Lowest level of a quantum-well structure with 250 meV barriers

In this cross-section the outer rectangles reach to infinity. The inner columns are 8 and 4 nm wide, and the inner rows, from the top, 5 and 6 nm high.

  1    2   [3]   4
  5    6   [7]  [8]
  9  [10] [11]  12
 13   14   15   16

Brackets mark the well material, with V = 0 and effective mass m = 0.067. Elsewhere V = 250 meV and m = 0.092. Bound the lowest level E of −∇·c∇ + V in the plane, where c = (38.1/m) meV·nm², and its binding energy below the continuum of the quantum wells. Where is the coarse lower bound's slack?

Bounds, including those on the binding energy, are rounded outwards (lower ones down, upper ones up). Gaps and binding energies come from the printed bounds.

In meV and nm, c = 568.7 in the well and 414.1 outside. Motion along any one column or row costs at least that line's one-dimensional lowest level ε.

line | well widths | ε ≥
column 1, 5, 9, 13 | no well | 250
column 2, 6, 10, 14 | 6 nm | 61
column 3, 7, 11, 15 | unbounded | 0
column 4, 8, 12, 16 | 5 nm | 75.8
row 1, 2, 3, 4 | 4 nm | 96.2
row 5, 6, 7, 8 | unbounded | 0
row 9, 10, 11, 12 | 12 nm | 23.2
row 13, 14, 15, 16 | no well | 250

The outermost lines put the continuum's edge between 75.800 and 75.801. With ε as the potential along the other axis, and the smaller c throughout, the adiabatic bound is E ≥ 43.4 by columns and 29.4 by rows. Hard walls around a 12×6 nm rectangle give E ≤ 568.7×5π²/144 ≤ 194.9, too high to show binding.

Hersch's method gives each shared border its own number p, and adds p∫ψ² over that border to the energy on one side and −p∫ψ² on the other, which changes nothing in total. Each rectangle then separates into intervals with these Robin coefficients at their ends (c∂ψ/∂n + pψ = 0), and E is at least the lowest rectangle's level. The table gives each interval's two coefficients and its ground state, with rounded constants and coordinates measured within the rectangle, and adds up the exact levels, each rounded down.

rectangle | x ends: ground state | y ends: ground state | level ≥
1 | (open, −200): exp(0.483x) | (−190, open): exp(−0.459y) | 250 − 96.6 − 87.2 = 66.2
2 | (200, −270): cosh(0.652x + 0.95) | (−20, open): exp(−0.0483y) | 250 − 176.1 − 1.0 = 72.9
3 | (270, 130): cos(0.367x − 0.91) | (−90, open): exp(−0.158y) | 76.7 − 14.3 = 62.4
4 | (−130, open): exp(−0.314x) | (−240, open): exp(−0.580y) | 250 − 40.9 − 139.1 = 70.0
5 | (open, −70): exp(0.169x) | (−270, 190): cosh(0.652(5−y) + 0.87) | 250 − 11.9 − 176.3 = 61.8
6 | (70, −200): cosh(0.483x + 0.37) | (−190, 20): cosh(0.466(5−y) + 0.10) | 250 − 96.7 − 89.9 = 63.4
7 | (200, 60): cos(0.300x − 0.86) | (−10, 90): cos(0.143y + 0.12) | 51.3 + 11.6 = 62.9
8 | (−60, open): exp(−0.106x) | (220, 240): cos(0.345y − 0.84) | −6.4 + 67.8 = 61.4
9 | (open, −310): exp(0.749x) | (180, 270): sin(0.335(6−y) + 0.47) | 250 − 232.1 + 46.4 = 64.3
10 | (310, −20): sin(0.134x + 0.24) | (280, 190): sin(0.307y + 0.56) | 10.2 + 53.5 = 63.7
11 | (20, 170): cos(0.252x − 0.14) | (300, 10): sin(0.212y + 0.38) | 36.1 + 25.5 = 61.6
12 | (−170, open): exp(−0.410x) | (100, −220): cosh(0.532y + 0.49) | 250 − 69.8 − 117.2 = 63.0
13 | (open, −210): exp(0.507x) | (open, −180): exp(0.435y) | 250 − 106.5 − 78.3 = 65.2
14 | (210, 10): sin(0.173x + 0.33) | (open, −280): exp(0.676y) | 250 + 12.3 − 189.4 = 72.9
15 | (−10, 260): sin(0.269(4−x) + 0.40) | (open, −300): exp(0.724y) | 250 + 29.9 − 217.4 = 62.5
16 | (−260, open): exp(−0.628x) | (open, −100): exp(0.241y) | 250 − 163.3 − 24.2 = 62.5

Hence E ≥ 61.4, set by rectangle 8. Subdividing tightens this. Each row below uses the optimal p on its grid for the lower bound, and Rayleigh–Ritz with piecewise biquadratic functions for the upper one. Those end in exponential tails.

parts per inner side | per open side | numbers p | lower | upper | gap/binding | time
1 | 1 | 24 | 62.86 | 72.89 | 115% | 5 ms
2 | 2 | 112 | 65.83 | 67.63 | 21% | 30 ms
4 | 4 | 480 | 66.68 | 67.09 | 4.7% | 60 ms
8 | 8 | 1984 | 66.95 | 67.06 | 1.3% | 0.2 s
16 | 17 | 8580 | 67.028 | 67.055 | 0.31% | 1.5 s

It binds by 8.745 to 8.773 meV (the table divides by the first), where the adiabatic bound allows 32.5 and the certificate 14.5.

With undivided rectangles, the best p makes all 16 levels equal, and their Lagrange multipliers act as probabilities. On the best trial state the 16 inequalities have a total slack of 67.055 − 62.86 ≈ 4.2. The shares, uncertified, are:

rectangle | multiplier | trial probability | slack
8 | 25.9% | 23.0% | 6.4%
10 | 21.6% | 22.5% | 7.0%
7 | 18.3% | 19.3% | 9.4%
11 | 18.2% | 19.1% | 13.2%
3 | 6.5% | 5.1% | 3.8%
12 | 2.8% | 3.4% | 26.6%
6 | 2.4% | 3.2% | 20.0%
4 | 2.2% | 2.2% | 11.5%
14 | 0.9% | 1.0% | 0.1%
15 | 0.4% | 0.5% | 0.2%
2 | 0.6% | 0.5% | 0.9%
16 | <0.1% | <0.1% | 0.5%
the other four together | 0.2% | 0.2% | 0.4%